Consistent marginals for the spin-(½, 1) Heisenberg cross-coupled ladder

Each cell n ∈ ℤ has spins aₙ and bₙ of lengths ½ and 1 (ħ = 1), and

H = Σₙ [aₙ·aₙ₊₁ + bₙ·bₙ₊₁ + 1.5 aₙ·bₙ + 0.25 (aₙ·bₙ₊₁ + bₙ·aₙ₊₁)].

Bound the ground-state energy per cell, e, by requiring a cluster's density matrix to look translation invariant.

Gaps and percentages come from the printed, rounded numbers, unless stated otherwise.

On the consecutive sites b₁, a₂, b₂, a₃, b₃, a₄ (written b₁…a₄), sharing each term equally among its copies gives

K = (1/2) (a₂·a₃ + a₃·a₄ + b₁·b₂ + b₂·b₃) + (3/4) (a₂·b₂ + a₃·b₃) + (1/4) a₂·b₃ + (1/12) (b₁·a₂ + b₂·a₃ + b₃·a₄),

whose translates add up to H. The lowest sectors of K begin at −2.505 for total spin ½ (13 multiplets), −2.61393 for 3/2 (17) and −1.512 for 5/2 (12). So e ≥ −2.6140 (bounds are verified and rounded outwards). Averaged over translations, the true state has the same reduced density matrix (marginal) on b₁…a₃ and b₂…a₄, and minimizing ⟨K⟩ under that condition raises the bound to −2.6023. To see what matters, each row below requires one more operator to have the same mean on all its copies in the cluster. Each was picked for its gain and simplicity, from up to 13 tried at that step. Any last rows that gained almost nothing are left out.

operator | copies' means in the previous optimal density matrix | e ≥ | part of the full gain so far | lost if only this row is dropped (from unrounded values)
bₙ·aₙ₊₁ | 0.469, 0.412, 0.429 | −2.6066 | 63% | 44%
{aₙ·bₙ, bₙ·aₙ₊₁} (anticommutator) | −0.672, −0.655 | −2.6058 | 70% | 7%
(bₙ·bₙ₊₁)² | 2.23, 2.33 | −2.6045 | 81% | 14%
bₙ·aₙ₊₂ | −0.380, −0.354 | −2.6041 | 85% | 7%
aₙ·bₙ | −0.838, −0.848 | −2.6037 | 88% | 1%
aₙ·aₙ₊₁ | −0.299, −0.294 | −2.6036 | 89% | 0.7%

The multipliers of these conditions add terms that cancel between translates. Rounded, they give the certificate

K′ = 0.46 a₂·a₃ + 0.54 a₃·a₄ + 0.5 b₁·b₂ + 0.5 b₂·b₃ + 0.8 a₂·b₂ + 0.7 a₃·b₃ + 0.25 a₂·b₃ + 0.44 b₁·a₂ − 0.57 b₂·a₃ + 0.38 b₃·a₄ − 0.12 {a₂·b₂, b₂·a₃} + 0.12 {a₃·b₃, b₃·a₄} − 0.04 (b₁·b₂)² + 0.04 (b₂·b₃)² − 0.06 b₁·a₃ + 0.06 b₂·a₄.

The lowest sectors of K′ begin at −2.595 for total spin ½, −2.60375 for 3/2 and −1.516 for 5/2. So e ≥ −2.6038. The last row's −2.6036 uses the multipliers before rounding, and the full −2.6023 uses all the conditions, in separate certificates.

Matrix-product states of bond dimension χ give e ≤ −2.300 (χ = 2), −2.450 (χ = 4), −2.482 (χ = 8), −2.490 (χ = 16) and −2.491 (χ = 32). The best product state found has −1.750, so the correlation energy is about 0.741. The table's three lower bounds impose no condition, equal means for the terms of H, and equal marginals. The gap from the third to −2.491 is given relative to the correlation energy.

best cluster tried of each length | states | no condition | terms of H | marginals | gap | time
b₁…b₃ | 108 | −2.696 | −2.643 | −2.643 | 21% | 0.1 s
b₁…a₄ | 216 | −2.6140 | −2.605 | −2.6023 | 15% | 0.07 s
a₁…a₄ | 432 | −2.648 | −2.591 | −2.587 | 13% | 0.1 s
a₁…b₄ | 1296 | −2.686 | −2.587 | −2.587 | 13% | 0.4 s
b₁…b₅ | 3888 | −2.591 | −2.541 | −2.538 | 6.3% | 8 s

Hence −2.538 ≤ e ≤ −2.491. The lower bound comes from the marginals on b₁…b₅, by a separate certificate that is not printed. On b₁…b₅, operators outside H close 6% of the gap left at −2.541.

uncertified mean | optimum on 6 spins | on 9 | trial state
aₙ·aₙ₊₁ | −0.297 | −0.285 | −0.274
bₙ·bₙ₊₁ | −1.266 | −1.216 | −1.169
aₙ·bₙ | −0.843 | −0.837 | −0.840
aₙ·bₙ₊₁ | 0.467 | 0.437 | 0.423
bₙ·aₙ₊₁ | 0.436 | 0.438 | 0.423
{aₙ·bₙ, bₙ·aₙ₊₁} | −0.665 | −0.653 | −0.629
(bₙ·bₙ₊₁)² | 2.288 | 2.214 | 2.164
bₙ·aₙ₊₂ | −0.373 | −0.350 | −0.296

The optimum has entropy 2.07 bits on b₁…a₄ but 2.51 on b₁…a₃, a drop that no translation-invariant state can have. On b₁…b₅ the drop is 0.56 bits.

With coefficient g on O = aₙ·bₙ₊₁ + bₙ·aₙ₊₁, equal marginals within a₁…b₄ and freshly optimized trial states with χ ≤ 16 give:

g | e ≥ | e ≤ | product state | gap | ⟨O⟩ at the optimum | in the trial state
0.125 | −2.699 | −2.596 | −1.875 | 14% | 0.908 | 0.861
0.25 | −2.587 | −2.490 | −1.750 | 13% | 0.893 | 0.846
0.375 | −2.476 | −2.385 | −1.625 | 12% | 0.874 | 0.827
0.5 | −2.368 | −2.283 | −1.500 | 11% | 0.848 | 0.802
0.75 | −2.166 | −2.092 | −1.250 | 8.8% | 0.758 | 0.714